Casimir bounds for Mn₈ as a triply bridged double cubane

Sites 1, 8 are Mn²⁺ (s = 5/2); sites 2…7 are Mn³⁺ (s = 2). H = Σ J Sᵢ·Sⱼ over 15 bonds (model values, cm⁻¹):
J = 12 on 2–7, 3–6, 4–5
J = 6 on 1–2, 1–3, 1–4, 2–3, 2–4, 3–4, 5–6, 5–7, 5–8, 6–7, 6–8, 7–8
Bound E₀, the lowest of its 562,500 energies, by splitting H into solvable pieces.

Bounds are rounded outwards (lower ones down, upper ones up). Gaps, the slack and its shares come from the printed numbers.

If H is a sum of pieces, E₀ is at least the sum of their lowest eigenvalues. S(A) sums the spins on the sites A, so S(A)² = Σ s(s+1) + 2Σ Sᵢ·Sⱼ. Two such spins of sizes a and b, coupled to c (written a ⊗ b → c), have S(A)·S(B) = [c(c+1) − a(a+1) − b(b+1)]/2. Images are under the 12 symmetries generated by (3 4)(5 6), (2 3)(6 7) and (1 8)(2 5)(3 6)(4 7).

Minimizing each bond, E₀ ≥ −6×6×2×(5/2 + 1) − 6×6×2×(2 + 1) − 3×12×2×(2 + 1) = −684. That would need S₂·S(1,3,4,7) = −7 − 3×6 = −25, below its minimum −19.

A star is a site with some of its neighbours. A linear program shares the couplings among stars:
  3 S₂·S(1,3,7) ≥ −3×2×(13/2 + 1) = −45 [12 images]
Pairs in several pieces get their full J: 2×3 = 6 on 1–2, 2–3; 4×3 = 12 on 2–7 (and pairs equivalent by symmetry). So E₀ ≥ −12×45 = −540. No weights do better: ⟨Sᵢ·Sⱼ⟩ = −5 on 1–2, 1–3, 1–4, 5–8, 6–8, 7–8; −4 on 2–3, 2–4, 3–4, 5–6, 5–7, 6–7; −6 on 2–7, 3–6, 4–5 obeys all such inequalities at this energy. But it makes S(1,2,3,4)² = 26.75 + 2×(−3×5 − 3×4) = −27.25, below its minimum 0.75.

Adding triangles and tetrahedra:
  3 S(1,2,3,4)² ≥ 3×(1/2)×(3/2) = 2.25; likewise S(5,6,7,8)²
  12 S₂·S₇ ≥ −12×2×(2 + 1) = −72; likewise S₃·S₆ and S₄·S₅
Subtract the squares' s(s+1) terms, 6×8.75 + 18×6 = 160.5. So E₀ ≥ 2×2.25 − 3×72 − 160.5 = −372. Bicliques such as S(1,2)·S(3,4) gain nothing.

S(A)², S(B)² and S(A)·S(B) commute, so mixed pieces are solvable too, bonded or not:
  3.2 S₂·S(1,3,4,7) + 0.7 S(1,3,4,7)² is least at 2 ⊗ 9/2 → 5/2: 3.2×(−11) + 0.7×24.75 = −17.875 [6 images]
  −1.4 S₁·S(5,6,7) + 0.5 S(5,6,7)² is least at 5/2 ⊗ 3 → 11/2: −1.4×7.5 + 0.5×12 = −4.5 [2 images]
  −2.8 S(2,7)·S(3,6) + 1.4 S(2,7)² + 1.4 S(3,6)² is least at 0 ⊗ 0 → 0: −2.8×0 + 1.4×0 + 1.4×0 = 0 [3 images]
Pairs in several pieces get their full J: 3.2 + 2×1.4 = 6 on 1–2; 1.4 − 1.4 = 0 on 1–5; 2×3.2 + 1.4 + 1 − 2.8 = 6 on 2–3; 2×1.4 − 2.8 = 0 on 2–5; 2×3.2 + 2×2.8 = 12 on 2–7 (and pairs equivalent by symmetry). Subtract the squares' s(s+1) terms, 32.4×6 + 4.2×8.75 = 231.15. So E₀ ≥ −6×17.875 − 2×4.5 − 231.15 = −347.4.

Any state's mean energy bounds E₀ from above. A collinear state with 2, 3, 5, 8 down frustrates 1–4, 2–3, 5–8, 6–7 and gives −3×48 − 4×30 − 4×24 + 2×24 + 2×30 = −252. In a coupled state Sᵢ acts as gᵢS(A) (projection theorem), with g = 1 at first. Joining A to B adds the energy K times the product S(A)·S(B), where K = Σ J gᵢgⱼ over the bonds between them:
  Align S(1,5) to 9/2: g = 4/9 for s = 2 and 5/9 for s = 5/2.
  Align S(2,6) to 4: g = 1/2.
  Align S(3,7) to 4: g = 1/2.
  Align S(4,8) to 9/2: g = 4/9 for s = 2 and 5/9 for s = 5/2.
  S(1,5) with S(4,8), 9/2 ⊗ 9/2 → 0: product (0 − 24.75 − 24.75)/2 = −24.75, K = 2×6×(4/9)×(5/9) + 12×(4/9)×(4/9) = 16/3, energy −132.
  S(2,6) with S(3,7), 4 ⊗ 4 → 0: product (0 − 20 − 20)/2 = −20, K = 2×6×(1/2)×(1/2) + 2×12×(1/2)×(1/2) = 9, energy −180.
So E₀ ≤ −132 − 180 = −312, with S = 0.

method | certified E₀ | relative gap to −325.08
15 bonds | ≥ −684.00 | 110%
+ 74 stars | ≥ −540.00 | 66%
+ 10 triangles and tetrahedra | ≥ −372.00 | 14%
+ 9 bicliques | ≥ −372.00 | 14%
11 pieces as above | ≥ −347.40 | 6.9%
best mixed pieces found (<0.1 s) | ≥ −347.06 | 6.8%
SDP, ⟨O†O⟩ ≥ 0 for O linear in the spins (6 moments, <0.1 s) | ≥ −376.51 | 16%
SDP, O quadratic (59 moments, <0.1 s) | ≥ −332.73 | 2.4%
collinear | ≤ −252.00 | 22%
coupled | ≤ −312.00 | 4.0%
matrix-product state (80 multiplets kept, S = 1, 2 s) | ≤ −325.08 | 0

Uncertified ⟨Sᵢ·Sⱼ⟩, averaged over images, in the matrix-product state (coupled state in brackets): −2.60 (−2.04) on 1–2, −1.03 (−1.67) on 2–3, −5.41 (−4.96) on 2–7. The last split's slack, −325.08 + 347.4 = 22.32, divides among its pieces by how far their means in that state (from unrounded correlations) exceed their minima:
piece | mean | minimum | share with images
−2.8 S(2,7)·S(3,6) + 1.4 S(2,7)² + 1.4 S(3,6)² | 3.94 | 0 | 53%
3.2 S₂·S(1,3,4,7) + 0.7 S(1,3,4,7)² | −16.48 | −17.875 | 38%
−1.4 S₁·S(5,6,7) + 0.5 S(5,6,7)² | −3.45 | −4.5 | 9%